24 particles with the Yukawa repulsion exp(−2r)/r in a periodic 2D cell

24 identical classical particles lie in a periodic cell of area 24, which is a 60° rhombus. They and their images interact by v(r) = exp(−2r)/r. Enclose e₀, the least value of the energy per particle e.

Bounds, including those on the frustration, are rounded outwards (lower ones down, upper ones up). Gaps come from the printed bounds.

The edges are 5.264, 5.264, and the wave exp(2πik·x) with indices (n₁ n₂) has k² = q/20.785, where q = n₁² + n₂² − n₁n₂. Take Ewald's split v = s + w with s = ∫ exp(−τr²) exp(−1/τ) dτ/√(πτ) over τ > π, and let a hat denote the Fourier transform. Then e = b + ½ Σ s(r) + ½ Σ m ŵ(k). The first sum is over a particle's partners and images, averaged over particles, and the second over k ≠ 0, with m = |Σ exp(2πik·x)|²/576. The constant is b = [ŵ(0) − w(0)]/2 = 0.36505. Both sums are nonnegative, so e₀ ≥ 0.3650.

A Bravais lattice fits if its reciprocal basis has integer indices with determinant ±24. The best found are:
basis | q | first three r (partners) | ½ Σ s | ½ Σ m ŵ | e, at most
(5 2) (3 6) | 19, 27 | 0.956 (2), 1.14 (2), 1.161 (2) | 0.01872 | 0.01613 | 0.39990
(1 5) (5 1) | 21, 21 | 1.005 (4), 1.316 (2), 1.52 (2) | 0.01872 | 0.01617 | 0.39994
(4 0) (1 6) | 16, 31 | 0.877 (2), 1.221 (4), 1.741 (4) | 0.0276 | 0.0232 | 0.4159
(4 0) (2 6) | 16, 28 | 0.877 (2), 1.161 (2), 1.316 (2) | 0.0278 | 0.0234 | 0.4163
The best of 304 numerical descents is lower by 0.00159. A particle's nearest partners average 1.5 at 0.98–0.99, 0.5 at 1.01, 0.5 at 1.04, 0.5 at 1.07, 1 at 1.09–1.10 and 0.25 at 1.12, and its verified energy gives e₀ ≤ 0.39831.

Following Delsarte and Yudin, move a function g(x) = Σ g_k cos(2πk·x)/24 from the first sum to the second. Both stay nonnegative if g lies below s summed over images and g_k ≥ −ŵ(k), and the bound rises by [g₀ − g(0)]/2. Linear programs find g, and Taylor bounds on boxes prove the inequality. Gaps are relative to the 0.0333 between b and the upper bound. Unused waves have g_k = 0, so their ½ Σ m ŵ is dropped, which is listed for the best trial on the same scale. The relaxed (dual) optimum can give an unused wave an impossible m ≤ −0.002, and the first with k² < 5.5 is named.
q up to | waves | lower bound | gap | dropped | violated | seconds
4 | 18 | 0.3670 | 94% | 46% | m(3 2) = −0.29 | 0.09
13 | 54 | 0.3783 | 60% | 43% | m(4 4) = −0.36 | 0.1
21 | 84 | 0.3829 | 46% | 22% | m(6 5) = −0.058 | 0.1
43 | 162 | 0.39389 | 13% | under 0.1% | m(7 7) = −0.13 | 0.1
67 | 252 | 0.39417 | 12% | under 0.1% | m(9 8) = −0.014 | 0.4
103 | 378 | 0.39420 | 12% | under 0.1% | m(12 6) = −0.035 | 0.3
So 0.39420 ≤ e₀ ≤ 0.39831.

Some waves of the best certificate, with m averaged over those related by symmetry (uncertified; 0 means zero within the solvers' tolerance):
indices | number | q | k | ŵ | ŵ + g_k | m, relaxed | m, trial
(1 1) | 6 | 1 | 0.219 | 0.860 | 0.880 | 0 | 5×10⁻⁵
(2 1) | 6 | 3 | 0.380 | 0.432 | 0.433 | 0 | 0.0002
(2 2) | 6 | 4 | 0.439 | 0.322 | 0.318 | 0 | 0.0001
(3 2) | 12 | 7 | 0.580 | 0.147 | 0.132 | 0 | 0.00043
(3 3) | 6 | 9 | 0.658 | 0.0915 | 0.0740 | 0 | 0.00048
(4 2) | 6 | 12 | 0.760 | 0.0472 | 0.0301 | 0 | 0.0012
(4 3) | 12 | 13 | 0.791 | 0.0382 | 0.0214 | 0 | 0.0021
(4 4) | 6 | 16 | 0.877 | 0.0207 | 0.00474 | 0 | 0.010
(5 3) | 12 | 19 | 0.956 | 0.0115 | 0 | 0.00099 | 0.030
(5 4) | 12 | 21 | 1.005 | 0.00780 | 0 | 0.11 | 0.091
(5 5) | 6 | 25 | 1.097 | 0.00368 | 0 | 0.75 | 0.60
(6 3) | 6 | 27 | 1.140 | 0.00255 | 0 | 0.035 | 0.018
(6 4) | 12 | 28 | 1.161 | 0.00212 | 0 | 0.0071 | 0.018
(6 5) | 12 | 31 | 1.221 | 0.00124 | 4.9×10⁻⁵ | 0 | 0.024
(6 6) | 6 | 36 | 1.316 | 0.000509 | 0.0019 | 0 | 0.0035
Over all waves, and from unrounded values, the trial's ½ Σ (ŵ + g_k) m is 45% of the gap, with 8% from (3 2), and its pairs' s − g is the rest.

The infinite triangular crystal has e = 0.393543. This cell provably frustrates it, by between 0.00065 and 0.0048 per particle.